The best order of 7 unequal parallel dipoles in a linear harmonic trap

7 classical particles move on the x axis: 3 of kind A (moment q = 1, trap energy 0.5x²), 2 of kind B (moment q = 3, trap energy 1.5x²) and 2 of kind C (moment q = 9, trap energy 4.5x²). A pair at distance r adds qq′/r³. Find the order in the ground state, and enclose its energy E₀.

Bounds, including the cost of other orders, are rounded outwards (lower ones down, upper ones up), and the closest rival's energy down and its slack up. Percentages come from the printed bounds.

Clusters first. Write each trap energy as kx²/2. The k total 27, so Lagrange's identity bounds the trap energy below by Σ_pairs kk′r²/54, and each pair can be minimized alone.
pair | number | energy | best r | minimum
AA | 3 | (1/54)r² + 1/r³ | 2.408 | 0.1790
AB | 6 | (1/18)r² + 3/r³ | 2.408 | 0.5370
AC | 6 | (1/6)r² + 9/r³ | 2.408 | 1.6110
BB | 1 | (1/6)r² + 9/r³ | 2.408 | 1.6110
BC | 4 | (1/2)r² + 27/r³ | 2.408 | 4.8330
CC | 1 | (3/2)r² + 81/r³ | 2.408 | 14.4989
So E₀ ≥ 48.86. The sum of a triple's three such pair energies has the minimum (certified as below) AAA 0.709 (×1), ABA 1.471 (×6), ACA 3.644 (×6), ABB 3.266 (×3), ACB 7.672 (×12), ACC 19.560 (×3), BCB 13.241 (×2), BCC 29.397 (×2). Each pair lies in 5 triples, and dividing the total by 5 gives E₀ ≥ 55.44. The 35 clusters of 4, divided by 10, give 63.07. The 21 clusters of 5, divided by 10, give 70.37.

In a fixed order each pair energy is convex in x′ − x, so it lies above its tangent at trial positions, a constant force 3qq′/r⁴. The particles then decouple. With G the net force on one from the others, minimizing kx²/2 − Gx gives E ≥ E_trial − Σ (kx − G)²/(2k) for that whole order. Take AABCCBA at −4.38, −3.43, −2.35, −0.78, 1.08, 2.72, 3.98. For each later particle, a row gives the distance, the pair energy and the force on that particle.
A₁ | 0.95, 1.166, 3.683 | 2.03, 0.359, 0.53 | 3.6, 0.193, 0.161 | 5.46, 0.055, 0.03 | 7.1, 0.008, 0.004 | 8.36, 0.002, 0.001
A₂ | 1.08, 2.381, 6.615 | 2.65, 0.484, 0.547 | 4.51, 0.098, 0.065 | 6.15, 0.013, 0.006 | 7.41, 0.002, 0.001
B₃ | 1.57, 6.977, 13.332 | 3.43, 0.669, 0.585 | 5.07, 0.069, 0.041 | 6.33, 0.012, 0.006
C₄ | 1.86, 12.588, 20.303 | 3.5, 0.63, 0.54 | 4.76, 0.083, 0.053
C₅ | 1.64, 6.121, 11.197 | 2.9, 0.369, 0.382
B₆ | 1.26, 1.5, 3.571
particle | G | kx | slack
A₁ | −4.409 | −4.38 | 0.00042
A₂ | −3.551 | −3.43 | 0.0073
B₃ | −6.819 | −7.05 | 0.0089
C₄ | −6.856 | −7.02 | 0.0015
C₅ | 9.404 | 9.72 | 0.0055
B₆ | 8.217 | 8.16 | 0.00054
A₇ | 4.014 | 3.98 | 0.00058
The rows' pair energies sum to 1.783 + 2.978 + 7.727 + 13.301 + 6.49 + 1.5, and the trap adds 50.763. The minimum for AABCCBA is therefore in [84.517, 84.543].

trial for AABCCBA | lower | upper | gap/E₀
equal spacing 1.4 from −4.7, matched to the equilibrium | −125 | 98 | 264%
equilibrium rounded to 0.1 | 80.3 | 84.8 | 5.3%
equilibrium rounded to 0.01 | 84.517 | 84.543 | 0.031%
equilibrium rounded to 0.001 | 84.54093 | 84.54106 | 0.00015%
Measured from the final upper bound, the cluster bounds leave 42%, 34%, 25% and 17%.

The closest rival, ABACCBA, taken at −4.23, −3, −2, −0.76, 1.09, 2.73, 4, has the unbalanced forces −0.048, 0.397, −0.615, 0.32, −0.019, 0.14, −0.105, so it can't go below its energy less its slack, 85.934 − 0.232 = 85.702. Certifying all 108 orders (up to reflection) at their equilibria, in interval arithmetic, took 0.2 s. The table has the lowest 14 and the highest two.
rank | order | spacings | E, at least
1 | AABCCBA | 0.95, 1.09, 1.57, 1.86, 1.64, 1.26 | 84.54105
2 | ABACCBA | 1.23, 0.99, 1.25, 1.85, 1.64, 1.26 | 85.93
3 | AACCBBA | 0.99, 1.46, 1.87, 1.49, 1.24, 1.23 | 86.36
4 | AABCCAB | 0.95, 1.08, 1.57, 1.85, 1.30, 1.05 | 86.70
5 | AAACCBB | 0.94, 0.84, 1.33, 1.85, 1.53, 1.32 | 87.00
6 | ABCACBA | 1.26, 1.63, 1.18, 1.18, 1.63, 1.26 | 87.45
7 | AAABCCB | 0.92, 0.81, 0.99, 1.51, 1.86, 1.74 | 88.06
8 | ABACCAB | 1.23, 0.99, 1.25, 1.84, 1.30, 1.05 | 88.09
9 | AACBCBA | 0.98, 1.45, 1.45, 1.44, 1.63, 1.25 | 88.27
10 | AABACCB | 0.94, 1.06, 0.94, 1.20, 1.85, 1.74 | 88.82
11 | ABCCAAB | 1.26, 1.64, 1.84, 1.22, 0.75, 1.00 | 89.03
12 | AACCBAB | 0.98, 1.46, 1.86, 1.48, 0.96, 1.01 | 89.19
13 | AABBCCA | 0.94, 1.06, 1.18, 1.46, 1.88, 1.68 | 89.27
14 | AABCACB | 0.95, 1.08, 1.55, 1.17, 1.18, 1.73 | 89.30
107 | CAAABBC | 1.08, 0.62, 0.61, 0.79, 1.03, 1.40 | 123.24
108 | CBAAABC | 1.38, 0.79, 0.60, 0.60, 0.79, 1.38 | 125.48
The first equilibrium's energy is at most 84.54106. So 84.54105 ≤ E₀ ≤ 84.54106, and the ground state is AABCCBA. Any inequivalent order costs at least 1.3 more, about 1.5% of E₀.